48 bosons on Haldane's sphere at 2l = 15 with V₀ and V₂ repulsion

N = 48 bosons share the 16 orbitals of one Landau level on a sphere, a finite shell with l = 15/2. That is one flux quantum above the value 2l = (1/3) N − 2 of the Read–Rezayi ν = 3 state. With n_m the number of pairs of angular momentum 2l − m (m even), and Haldane's pseudopotentials V_m as coefficients,
H = n₀ + n₂.
Bound the ground-state energy E.

Bounds are rounded outwards (lower ones down, upper ones up), and the certificate's constant down. Gaps come from the printed numbers.

The 8 numbers n_m ≥ 0 sum to 1128. Spread evenly over the pair states they give 481.06, the mean energy of all 1.2×10¹⁴ states. The occupations 14 0 0 0 0 0 0 0 0 21 0 0 13 0 0 0 of the L_z orbitals give E ≤ 334.39. An unrestricted condensate (60 ms) gives E ≤ 323.77. Gaps to the best upper bound are given as shares of the 157.29 gained below that mean.

Minimizing ⟨H⟩ over mean n_m, under conditions that every state obeys, bounds E from below. The rank-k density multipole has the square G_k = 48 + 2 Σ R_k(m) n_m ≥ 0, where the 6j symbol in R_k(m) = 16(−1)^m{15/2 15/2 15−m; 15/2 15/2 k} makes it a polynomial in x = (15 − m)(16 − m)/127.5 − 1: R₁ = x, R₂ = (255 x² + 2 x − 85)/168.
The G_k with k ≤ 1 leave the bound at the trivial 0.
With G₁ and G₂ alone, the minimum 188.72 has n₀ ≈ 188.73, n₄ ≈ 719.90 and n₁₄ ≈ 219.37, where R₂ ≈ 0.686, −0.504, 0.953 and G₁ = G₂ = 0. Dually, with rounded multipliers, every V_m ≥ 0.1887 + 0.5952 R₁ + 0.4167 R₂, and Σ R_k n_m ≥ −24, so E ≥ 1128·0.1887 − 24·1.0119 ≥ 188.56.
With G₁, …, G₃ alone, the minimum 208.68 has n₀ ≈ 208.68, n₄ ≈ 646.86, n₁₀ ≈ 112.31 and n₁₂ ≈ 160.15, where R₃ ≈ 0.470, −0.075, 0.045, −0.490 and G₁ = G₂ = G₃ = 0. Dually, again with rounded multipliers, every V_m ≥ 0.2075 + 0.4869 R₁ + 0.4236 R₂ + 0.1535 R₃, so E ≥ 1128·0.2075 − 24·1.0640 ≥ 208.52.
With G₁, …, G₆ alone, the minimum 211.97 has n₀ ≈ 211.98, n₄ ≈ 618.04, n₈ ≈ 134.27, n₁₀ ≈ 16.31 and n₁₄ ≈ 147.39, where R₆ ≈ 0.067, −0.282, 0.314, −0.296, 0.671 and G₁ = G₂ = G₃ = G₆ = 0.
With G₁, …, G₈ alone, the minimum 256.86 has n₀ ≈ 256.87, n₄ ≈ 339.24, n₆ ≈ 270.98, n₈ ≈ 160.29, n₁₂ ≈ 76.71 and n₁₄ ≈ 23.92, where R₇ ≈ 0.026, −0.264, 0.322, −0.292, 0.414, −0.561 and G₁ = G₂ = G₅ = G₆ = G₇ = 0.
Each row gives the bound, and the multipole that its minimum violates most, both from unrounded n_m.
conditions | E ≥ | gap | worst multipole | time
G_k, k ≤ 1 | 0.00 | 206% | G₂ = −1040 | <1 ms
G_k, k ≤ 2 | 188.72 | 86% | G₇ = −568 | <1 ms
G_k, k ≤ 3 | 208.68 | 73% | G₆ = −442 | <1 ms
G_k, k ≤ 4 | 208.68 | 73% | G₆ = −442 | <1 ms
G_k, k ≤ 5 | 208.68 | 73% | G₆ = −442 | <1 ms
G_k, k ≤ 6 | 211.97 | 71% | G₇ = −510 | <1 ms
G_k, k ≤ 8 | 256.86 | 43% | all ≥ 0 | <1 ms

A rounded certificate for the full linear program subtracts
0.268 G₁ + 0.1526 G₂ + 0.0924 G₅ + 0.1746 G₆ + 0.105 G₇
from H, leaving the constant −38.044800 and pair energies ≥ 0.261389. So E ≥ 1128·0.261389 − 38.044800 ≥ 256.80. The best trial state's excess of 66.97 over that sits, by unrounded values, in n₂ (23%), G₆ (23%), G₁ (19%), G₇ (11%), G₂ (11%) and G₅ (7%), with the other 6% in smaller terms. The unrounded certificate, which isn't printed, proves the stronger 256.86.

In all, 256.86 ≤ E ≤ 323.77, with the lower bound from the unrounded certificate.

The mean n_m at each optimum, and the structure factor from all the unrounded n_m (uncertified):
m | x | spread evenly | linear program | best trial
0 | 0.88 | 257.12 | 256.87 | 278.71
2 | 0.43 | 223.94 | 0 | 45.06
4 | 0.04 | 190.76 | 339.24 | 220.10
6 | −0.29 | 157.59 | 270.98 | 299.11
8 | −0.56 | 124.41 | 160.29 | 183.63
10 | −0.76 | 91.24 | 0 | 74.45
12 | −0.91 | 58.06 | 76.71 | 18.61
14 | −0.98 | 24.88 | 23.92 | 8.34
G_k/48 for k = 1, …, 12, linear program: 0, 0, 9.51, 9.78, 0, 0, 0, 0.14, 5.43, 4.31, 5.29, 7.54.
Best trial: 1.00, 1.00, 12.19, 5.34, 1.00, 1.81, 1.52, 1.62, 2.06, 3.69, 5.24, 5.99.

Adding ⟨H⟩ ≤ 323.77 and extremizing each quantity proves that every ground state has 177.51 ≤ ⟨n₀⟩ ≤ 323.77, ⟨n₂⟩ ≤ 146.26, ⟨G₃⟩ ≤ 850.38 and G₁ ≤ 249.7. As L(L + 1) = 63.75 G₁, its angular momentum is L ≤ 125, out of a possible 360.